Which excitation classes a density-matrix bound needs: HPSe, (6e, 6o)

The model geometry is Cs, with these bond lengths in Å: P–Se 2.07; P–H 1.45. Angle: H–P–Se 101°. H is the Coulomb Hamiltonian of 6 electrons in the 6 natural orbitals of a ¹A′ CASSCF/cc-pVDZ solution, with 22 inner orbitals (17 a′, 5 a″) kept full. This finite model is defined by its integrals in double precision, and its lower bounds say nothing about the continuum.

Orbitals (Cs labels; main atomic weights):
1 (a′): σ(P–H); P 3p 47%, H 1s 44%
2 (a′): σ(P–Se); Se 4p 52%, P 3p 39%
3 (a″): π(P–Se); Se 4p 57%, P 3p 42%
4 (a″): π*(P–Se); P 3p 56%, Se 4p 43%
5 (a′): σ*(P–Se); Se 4p 35%, P 3p 34%
6 (a′): σ*(P–H); P 3p 46%, H 1s 40%

The determinant Φ with occupations |222000⟩ lies at −2741.1139 hartree. E is H's lowest singlet eigenvalue, in millihartree (mEh) from there, and −E will be called the correlation energy. If operators are sorted by whether each index is filled or empty in Φ, which classes tighten the lower bound?

Energy bounds are rounded outwards (lower ones down, upper ones up). The gaps and percentages that follow come from the printed numbers.

⟨H⟩ is linear in the one- and two-electron density matrices (the moments), so its minimum under conditions that every state obeys is a lower bound, here certified in interval arithmetic. The minimizing moments are called the optimum. With annihilators a, occupations n = a†a and their total N, ⟨B†B⟩ ≥ 0 for any linear combination B of monomials aa (D), a†a† (Q) or a†a (G). For aaa (T1) or a†aa (T2), the three-electron terms cancel in ⟨B†B + BB†⟩ ≥ 0. The moments are spin-invariant, and obey the sum rules ⟨X(N − 6)⟩ = ⟨XS_z⟩ = 0 for X = 1 or a†a.

Full CI (95 ¹A′ functions) gives a state Ψ with the leading weights |222000⟩ 0.918, |220200⟩ 0.046, |211110⟩ 0.012, |022002⟩ 0.0055, |202020⟩ 0.0038, |022011⟩ 0.0026 and occupations 1.976, 1.970, 1.887, 0.113, 0.031, 0.024. Ψ proves E ≤ −66.4014 and is numerically exact, so a lower bound's gap to that is its own slack. DQG gives E ≥ −69.98 in 0.07 s, a gap of 3.5786 mEh, or 5.4% of the correlation energy.

Write o for an annihilator on the filled orbitals 1, 2 and 3, and v for one on the empty 4, 5 and 6. The column Φ has ⟨B†B⟩, or ⟨B†B + BB†⟩, in Φ for a monomial B on distinct spin orbitals. Moments are uncertified. Barring one class of monomials from the B of DQG gives:
class | monomials | Φ | E ≥ without it | factor on the gap
oo (D) | C(6,2) = 15 | 1 | −72.46 | ×1.69
ov (D) | 6×6 = 36 | 0 | −70.61 | ×1.18
vv (D) | C(6,2) = 15 | 0 | −72.50 | ×1.70
o†o† (Q) | C(6,2) = 15 | 0 | −71.64 | ×1.46
o†v† (Q) | 6×6 = 36 | 0 | −70.27 | ×1.08
v†v† (Q) | C(6,2) = 15 | 1 | −71.64 | ×1.46
o†o (G) | 6×6 = 36 | 0 | −84.15 | ×4.96
o†v (G) | 6×6 = 36 | 0 | −213.4 | ×41.1
v†o (G) | 6×6 = 36 | 1 | −213.4 | ×41.1
v†v (G) | 6×6 = 36 | 0 | −82.56 | ×4.52

Without vv, the optimum violates D, for example on orbitals 3 [π(P–Se)], 4 [π*(P–Se)] and 6 [σ*(P–H)]. Take B₁ = a₃↓a₃↑, B₂ = a₄↓a₄↑ and B₃ = a₆↓a₆↑.
rounded mean of | Ψ | optimum
B₁†B₁ = n₃↑n₃↓ | 0.936 | 0.935
B₂†B₂ = n₄↑n₄↓ | 0.048 | 0.055
B₃†B₃ = n₆↑n₆↓ | 0.008 | 0.008
B₁†B₂ = a†₃↑a†₃↓a₄↓a₄↑ | −0.211 | −0.227
B₁†B₃ = a†₃↑a†₃↓a₆↓a₆↑ | −0.003 | −0.029
B₂†B₃ = a†₄↑a†₄↓a₆↓a₆↑ | 0.002 | −0.012
For B = B₁ + 3B₂ + 3B₃, the last column gives ⟨B†B⟩ = 0.935 + 9×0.055 + 9×0.008 − 6×0.227 − 6×0.029 − 18×0.012 = −0.250, against 0.192 in Ψ.

Without o†o†, the optimum violates Q, for example on orbitals 1 [σ(P–H)], 3 [π(P–Se)] and 4 [π*(P–Se)]. Take B₁ = a†₄↑a†₄↓, B₂ = a†₃↑a†₃↓ and B₃ = a†₁↑a†₁↓.
rounded mean of | Ψ | optimum
B₁†B₁ = (1−n₄↑)(1−n₄↓) = 1 − n₄↑ − n₄↓ + n₄↑n₄↓ | 0.936 | 0.934
B₂†B₂ = (1−n₃↑)(1−n₃↓) = 1 − n₃↑ − n₃↓ + n₃↑n₃↓ | 0.048 | 0.057
B₃†B₃ = (1−n₁↑)(1−n₁↓) = 1 − n₁↑ − n₁↓ + n₁↑n₁↓ | 0.010 | 0.010
B₁†B₂ = a₄↓a₄↑a†₃↑a†₃↓ = a†₃↑a†₃↓a₄↓a₄↑ | −0.211 | −0.223
B₁†B₃ = a₄↓a₄↑a†₁↑a†₁↓ = a†₁↑a†₁↓a₄↓a₄↑ | −0.009 | −0.058
B₂†B₃ = a₃↓a₃↑a†₁↑a†₁↓ = a†₁↑a†₁↓a₃↓a₃↑ | 0.002 | −0.010
For B = B₁ + 3B₂ + 3B₃, the last column gives ⟨B†B⟩ = 0.934 + 9×0.057 + 9×0.010 − 6×0.223 − 6×0.058 − 18×0.010 = −0.329, against 0.174 in Ψ.

Without o†v, the optimum violates G, for example on orbitals 2 [σ(P–Se)], 3 [π(P–Se)], 4 [π*(P–Se)] and 5 [σ*(P–Se)]. Take B₁ = a†₄↓a₃↓, B₂ = a†₃↑a₄↑ and B₃ = a†₂↑a₅↑.
rounded mean of | Ψ | optimum
B₁†B₁ = n₃↓(1−n₄↓) = n₃↓ − n₃↓n₄↓ | 0.942 | 0.908
B₂†B₂ = (1−n₃↑)n₄↑ = n₄↑ − n₃↑n₄↑ | 0.055 | 0.092
B₃†B₃ = (1−n₂↑)n₅↑ = n₅↑ − n₂↑n₅↑ | 0.011 | 0.085
B₁†B₂ = a†₃↓a₄↓a†₃↑a₄↑ = a†₃↑a†₃↓a₄↓a₄↑ | −0.211 | −0.288
B₁†B₃ = a†₃↓a₄↓a†₂↑a₅↑ = −a†₂↑a†₃↓a₅↑a₄↓ | 0.063 | 0.249
B₂†B₃ = a†₄↑a₃↑a†₂↑a₅↑ = −a†₂↑a†₄↑a₅↑a₃↑ | −0.018 | −0.001
For B = B₁ + 2B₂ − 2B₃, the last column gives ⟨B†B⟩ = 0.908 + 4×0.092 + 4×0.085 − 4×0.288 − 4×0.249 + 8×0.001 = −0.524, against 0.254 in Ψ.

Now add one three-index class to DQG. An eigenvalue is the least value of a condition's mean square over B with coefficients of norm 1, here at the DQG optimum (– if above −10⁻⁵).
class | monomials | Φ | eigenvalue | E ≥ | gap closed
ooo (T1) | C(6,3) = 20 | 1 | – | −69.98 | 0%
oov (T1) | C(6,2)×6 = 90 | 0 | −0.0038 | −68.161 | 51%
ovv (T1) | 6×C(6,2) = 90 | 0 | −0.0033 | −68.340 | 46%
vvv (T1) | C(6,3) = 20 | 1 | – | −69.98 | 0%
o†oo (T2) | 6×C(6,2) = 90 | 0 | −0.00066 | −69.95 | 0.8%
o†ov (T2) | 6×6×6 = 216 | 0 | −0.0042 | −68.46 | 42%
o†vv (T2) | 6×C(6,2) = 90 | 1 | – | −69.98 | 0%
v†oo (T2) | 6×C(6,2) = 90 | 1 | – | −69.98 | 0%
v†ov (T2) | 6×6×6 = 216 | 0 | −0.0038 | −68.260 | 48%
v†vv (T2) | 6×C(6,2) = 90 | 0 | −0.00061 | −69.97 | 0.3%

Within oov, the DQG optimum violates T1, for example on orbitals 2 [σ(P–Se)], 3 [π(P–Se)], 5 [σ*(P–Se)] and 6 [σ*(P–H)]. Take B₁ = a₆↑a₃↓a₂↑, B₂ = a₅↓a₃↑a₂↑ and B₃ = a₅↑a₃↓a₂↑ (braces are anticommutators).
rounded mean of | Ψ | DQG
{B₁†, B₁} = n₂↑n₃↓n₆↑ + (1−n₂↑)(1−n₃↓)(1−n₆↑) = 1 − n₂↑ − n₃↓ − n₆↑ + n₂↑n₃↓ + n₂↑n₆↑ + n₃↓n₆↑ | 0.0133 | 0.0123
{B₂†, B₂} = n₂↑n₃↑n₅↓ + (1−n₂↑)(1−n₃↑)(1−n₅↓) | 0.0066 | 0.0050
{B₃†, B₃} = n₂↑n₃↓n₅↑ + (1−n₂↑)(1−n₃↓)(1−n₅↑) | 0.0047 | 0.0023
{B₁†, B₂} = [n₂↑ + (1−n₂↑)]a†₃↓a†₆↑a₅↓a₃↑ = a†₃↓a†₆↑a₅↓a₃↑ | −0.0007 | −0.0005
{B₁†, B₃} = [n₂↑n₃↓ − (1−n₂↑)(1−n₃↓)]a†₆↑a₅↑ = −(1 − n₂↑ − n₃↓)a†₆↑a₅↑ | 0.0058 | 0.0054
{B₂†, B₃} = [n₂↑ + (1−n₂↑)]a†₃↑a†₅↓a₅↑a₃↓ = a†₃↑a†₅↓a₅↑a₃↓ | 0.0020 | 0.0031
For B = B₁ + B₂ − 2B₃, the last column gives ⟨B†B + BB†⟩ = 0.0123 + 0.0050 + 4×0.0023 − 2×0.0005 − 4×0.0054 − 4×0.0031 = −0.0085, against 0.0061 in Ψ. Alone, this 3×3 block gains next to nothing.

Two classes in the same B also bring their cross terms. The best six of the 21 pairs within T1 or T2:
pair | their separate shares | E ≥ | gap closed
o†ov with v†vv | 42% and 0.3% | −67.724 | 63%
o†oo with v†ov | 0.8% and 48% | −67.730 | 63%
o†vv with v†ov | 0% and 48% | −67.739 | 63%
o†ov with v†ov | 42% and 48% | −67.776 | 62%
oov with ovv | 51% and 46% | −67.791 | 61%
ovv with ooo | 46% and 0% | −67.823 | 60%

Across o†ov and v†vv, the DQG optimum violates T2, for example on orbitals 3 [π(P–Se)], 4 [π*(P–Se)] and 5 [σ*(P–Se)]. Take B₁ = a†₅↓a₅↑a₄↑ and B₂ = a†₃↓a₄↑a₃↑.
rounded mean of | Ψ | DQG
{B₁†, B₁} = n₄↑n₅↑(1−n₅↓) + (1−n₄↑)(1−n₅↑)n₅↓ = n₅↓ + n₄↑n₅↑ − n₄↑n₅↓ − n₅↑n₅↓ | 0.0057 | 0.0035
{B₂†, B₂} = n₃↑(1−n₃↓)n₄↑ + (1−n₃↑)n₃↓(1−n₄↑) | 0.0017 | 0.0010
{B₁†, B₂} = −[n₄↑ + (1−n₄↑)]a†₃↓a†₅↑a₅↓a₃↑ = −a†₃↓a†₅↑a₅↓a₃↑ | −0.0020 | −0.0031
In the last column the cross term's size exceeds the Cauchy–Schwarz limit √(0.0035×0.0010) = 0.0019. For B = B₁ + B₂, ⟨B†B + BB†⟩ = 0.0035 + 0.0010 − 2×0.0031 = −0.0017, against 0.0034 in Ψ. Alone, this 2×2 block gains next to nothing.

Across o†oo and v†ov, the DQG optimum violates T2, for example on orbitals 2 [σ(P–Se)], 3 [π(P–Se)], 4 [π*(P–Se)] and 5 [σ*(P–Se)]. Take B₁ = a†₂↓a₃↓a₃↑ and B₂ = a†₅↓a₄↑a₃↓.
rounded mean of | Ψ | DQG
{B₁†, B₁} = (1−n₂↓)n₃↑n₃↓ + n₂↓(1−n₃↑)(1−n₃↓) = n₂↓ − n₂↓n₃↑ − n₂↓n₃↓ + n₃↑n₃↓ | 0.0543 | 0.0605
{B₂†, B₂} = n₃↓n₄↑(1−n₅↓) + (1−n₃↓)(1−n₄↑)n₅↓ | 0.0051 | 0.0019
{B₁†, B₂} = −[n₃↓ + (1−n₃↓)]a†₃↑a†₅↓a₄↑a₂↓ = −a†₃↑a†₅↓a₄↑a₂↓ | −0.0120 | −0.0137
In the last column the cross term's size exceeds the Cauchy–Schwarz limit √(0.0605×0.0019) = 0.0107. For B = B₁ + 4B₂, ⟨B†B + BB†⟩ = 0.0605 + 16×0.0019 − 8×0.0137 = −0.0187, against 0.0399 in Ψ. Alone, this 2×2 block gains next to nothing.

From the best pair, classes are added according to the eigenvalue that they expose at the last optimum.
added | eigenvalue | spin-adapted operators | E ≥ | gap over −E | DQG gap closed | seconds
o†ov, v†vv | −0.0058 | 117 | −67.724 | 2.0% | 63% | 0.2
v†ov | −0.0019 | 198 | −67.491 | 1.6% | 70% | 0.3
v†oo | −0.0010 | 234 | −66.763 | 0.54% | 90% | 0.5
o†oo | −0.00037 | 270 | −66.607 | 0.31% | 94% | 0.5
o†vv | −0.00023 | 306 | −66.5502 | 0.22% | 96% | 0.7
ooo, oov, ovv, vvv | not calculated | 396 | −66.5491 | 0.22% | 96% | 0.7

With 30% of the operators, o†ov and v†vv bring 66% of what all of T1 and T2 bring.